Eight bosons in a double well with attraction: bounds from sums of squares

Eight bosons share two modes, with hopping 3 and on-site interaction U = −1. S_z is half the population difference, and a constant is dropped. On the 9 states of S = 4, with [S_x, S_y] = iS_z,
H = −S_z² − 6 S_x.
Bound the lowest eigenvalue E.

Bounds are rounded outwards (lower ones down, upper ones up). Gaps and percentages come from the printed numbers, unless stated otherwise.

A coherent state along the unit vector n has ⟨S_x²⟩ = 14 n_x² + 2, so ⟨H⟩ = −14 n_z² − 24 n_x − 2. At n = (√0.7296, 0, 0.52), E ≤ −26.285. At the unrounded minimum the curvatures of ⟨H⟩/S are 1.857 and 7.000, so harmonic fluctuations would lower its −26.2857 by (√7.000 − √1.857)²/4, to −26.6972 (uncertified). With m the projection on the unrounded best n, the states m = 3 and 2 lie 4.43 and 9.06 above m = 4, and |⟨4|H|2⟩| ≈ 1.94. Mixing m ≥ 2 gives E ≤ −26.7091 and m ≥ 0 gives E ≤ −26.9588.

Berezin–Lieb. H is an integral over coherent-state projectors, which resolve the identity, of a function found by S_x → 5 n_x and S_x² → 5·5.5 n_x² − 2.5. So E is at least that function's minimum on the sphere. The function is −27.5 n_z² − 30 n_x + 2.5. Adding 27.5 (n² − 1) and completing squares, E ≥ 2.5 − 27.5 − 15²/27.5 ≥ −33.182.

Real squares. Adding 1 times the Casimir S_x² + S_y² + S_z² = 20 gives H + 20 = S_x² + S_y² − 6 S_x. Completing each square, E ≥ −20 − 3² ≥ −29.000. Equality would need the sharp values S_x = 3 and S_y = 0, against ΔS_y ΔS_z ≥ |⟨S_x⟩|/2 = 1.5.

Complex squares are positive too, and bring in the commutators:
A = 1.01 S_x − 2.95, A†A = 1.0201 S_x² − 5.959 S_x + 8.7025,
B = 0.01 S_z − 0.1 iS_y, B†B = 0.01 S_y² + 0.0001 S_z² − 0.001 S_x.
With 1.01 times the Casimir,
H + 20.2 = 1.01 S_x² + 1.01 S_y² + 0.01 S_z² − 6 S_x = A†A/1.01 + B†B/0.01 + r S_y² − 2.95²/1.01,
where r = 1.01 − 0.1²/0.01 ≈ 0.010 > 0. So E ≥ −20.2 − 2.95²/1.01 ≥ −28.817.

Diagonalization gives E ≤ −27.199830, which is about 0.914 below the best coherent state's −26.2857. Gaps are shares of that 0.914. The ground state's unrounded moments give ⟨A†A/1.01⟩ ≈ 1.2, ⟨B†B/0.01⟩ ≈ 0.38 and ⟨r S_y²⟩ ≈ 0.0068. The harmonic estimate is too high by 55%. The best sums of squares of polynomials of degree d in the spin give these bounds, beside the (uncertified) moments of their dual solutions. Each row has its own certificate, which isn't printed, so d = 1 can beat the rounded squares above.
d | operators | E ≥ | gap | ⟨S_x²⟩ | ⟨S_y²⟩ | ⟨S_z²⟩ | ⟨S_x⟩ | time
1 | 4 | −28.805792 | 176% | 8.35 | 0.18 | 11.47 | 2.89 | 10 ms
2 | 9 | −27.201430 | 0.18% | 13.74 | 0.68 | 5.58 | 3.60 | 40 ms
3 | 16 | −27.199832 | 0.00022% | 13.76 | 0.68 | 5.56 | 3.61 | 0.1 s
exact | – | −27.199831 | – | 13.76 | 0.68 | 5.56 | 3.61 | –

For other spins, with the linear terms multiplied by S/4, the energy, that scale and each method's gap are below. The row S = 4 uses the figures above, and the others unrounded ones.
S | E ≤ | scale | Berezin–Lieb | real squares | d = 1 | d = 2
2 | −7.354 | 0.354 | 1009% | 253% | 215% | ≤0.01%
4 | −27.199 | 0.914 | 655% | 197% | 176% | 0.18%
8 | −103.910 | 1.51 | 741% | 271% | 254% | 2.6%
16 | −406.260 | 1.62 | 1400% | 603% | 585% | 23%